Rydberg blockade on an 8×3 array, at detuning Δ = 0

24 atoms sit on a square grid of spacing 1:
  1  2  3
  4  5  6
  7  8  9
 10 11 12
 13 14 15
 16 17 18
 19 20 21
 22 23 24
A radius of 2.1 blockades 91 pairs. No such pair may be doubly excited. In units of half the Rabi frequency, H = −Σ σˣᵢ − Δk on the allowed configurations, where k counts excited atoms and Δ = 0. Bound the lowest energy E₀.

Bounds, including those on Hψ/ψ, ⟨k⟩ and the cliques' levels, are rounded outwards (lower ones down, upper ones up). Widths come from the printed bounds.

Keeping the blockade only inside the cliques {1,4,7}, {2}, {3,5,6,9}, {8,10,11,12,14}, {13,16,17,19}, {15,18,21}, {20,22,23,24} enlarges the space, which can only lower the energy. Each clique is then a superatom whose drive grows as √size, with lowest level −√5 > −2.237, −√4 = −2, −√3 > −1.733 and −√1 = −1, so E₀ ≥ −2.237 − 3×2 − 2×1.733 − 1 = −12.703.

Off-diagonal elements are ≤ 0, so E₀ ≥ min Hψ/ψ for any ψ > 0 (Barta). The N(k) configurations with k excitations leave at most F(k) atoms free to be excited. Take ψ = 0.5ᵏ. Then Hψ/ψ (last column) is lowest for an excited set that leaves the most free:
k | N | such a set | its free atoms | F | −k/0.5 − 0.5F ≥
0 | 1 | {} | {1…24} | 24 | −12
1 | 24 | {1} | {6,8…24} | 18 | −11
2 | 185 | {1,6} | {10,11,13…24} | 14 | −11
3 | 532 | {1,6,10} | {15,17…24} | 9 | −10.5
4 | 530 | {1,6,10,15} | {19,20,22,23,24} | 5 | −10.5
5 | 136 | {1,6,10,15,19} | {24} | 1 | −10.5
6 | 2 | {1,6,10,15,19,24} | {} | 0 | −12
So this ψ gives E₀ ≥ −12.00. From above, ψ = 0.4ᵏ weights the rows by N×0.16ᵏ, mostly k = 0 (8.25%), k = 1 (31.69%), k = 2 (39.09%), k = 3 (17.98%) and k = 4 (2.87%). The unrounded weights give ⟨k⟩ ≥ 1.758, so E₀ ≤ −(2/0.4)⟨k⟩ ≤ −8.79.

Now let ψ be any function of k. Barta gives E₀ ≥ −10.76 if every ratio r(k) = ψ(k+1)/ψ(k) has F(k)r(k) ≤ 10.76 − k/r(k−1). Rounding each down:
  r(0) = 10.76/24 → 0.4483
  r(1) = (10.76 − 1/0.4483)/18 → 0.4738
  r(2) = (10.76 − 2/0.4738)/14 → 0.467
  r(3) = (10.76 − 3/0.467)/9 → 0.4817
  r(4) = (10.76 − 4/0.4817)/5 → 0.4912
  r(5) = (10.76 − 5/0.4912)/1 → 0.5808
and finally 10.76 − 6/0.5808 ≈ 0.43 ≥ 0. This is a tridiagonal eigenproblem with squared off-diagonals (k+1)F(k) = 24, 36, 42, 36, 25, 6. Rayleigh's upper bound replaces F(k) by its mean (k+1)N(k+1)/N(k), giving 24, 2²×185/24 ≈ 30.8, 3²×532/185 ≈ 25.9, 4²×530/532 ≈ 15.9, 5²×136/530 ≈ 6.42, 6²×2/136 ≈ 0.529.

Or each excited atom brings its own factor:
atoms | neighbours | factor | true occupation ≈
1, 3, 22, 24 | 1: {2,3,4,5,7} | 0.57 | 0.13
2, 23 | 2: {1,3,4,5,6,8} | 0.52 | 0.09
4, 6, 19, 21 | 4: {1,2,5,6,7,8,10} | 0.52 | 0.09
7, 9, 16, 18 | 7: {1,4,5,8,9,10,11,13} | 0.37 | 0.08
10, 12, 13, 15 | 10: {4,7,8,11,12,13,14,16} | 0.55 | 0.08
5, 20 | 5: {1,2,3,4,6,7,8,9,11} | 0.27 | 0.03
8, 17 | 8: {2,4,5,6,7,9,10,11,12,14} | 0.35 | 0.04
11, 14 | 11: {5,7,8,9,10,12,13,14,15,17} | 0.36 | 0.05
Of the 1410 configurations, none is worse than the first of these three:
  {3,4,11,18,19} excited, none free: −1/0.57 − 2/0.52 − 1/0.36 − 1/0.37 ≥ −11.082
  {2,7,14,21,22} excited, none free: −2/0.52 − 1/0.37 − 1/0.36 − 1/0.57 ≥ −11.082
  {2,9,10,18,19} excited, none free: −2/0.52 − 2/0.37 − 1/0.55 ≥ −11.070
So E₀ ≥ −11.082, against −12.00 with one factor.

Barta's and Rayleigh's bounds, each optimized separately, with parameters counted after symmetry and widths relative to the 8.958 that driving provably gains:
  ψ(k), from the two tridiagonal eigenvalues (6 parameters): [−10.7585, −8.8251], 22%
  a factor per excited atom (8 parameters): [−11.0382, −8.8971], 24%
  × a function of k (13 parameters): [−10.1699, −8.9176], 14%
  × a factor per free atom (21 parameters): [−9.1484, −8.9552], 2.2%
  × pair factors at distance 2 in the blockade graph (47 parameters, 0.1 s): [−9.0327, −8.9561], 0.86%
  eigenvector (all 1410 configurations): [−8.9581, −8.9580]

Eigenvectors also give E₀ ≥ −8.4946 at Δ = −0.25 and −9.4591 at 0.25. By concavity in Δ, the ground state's ⟨k⟩ lies between 4(8.958 − 8.4946) = 1.8536 and 4(9.4591 − 8.958) = 2.0044.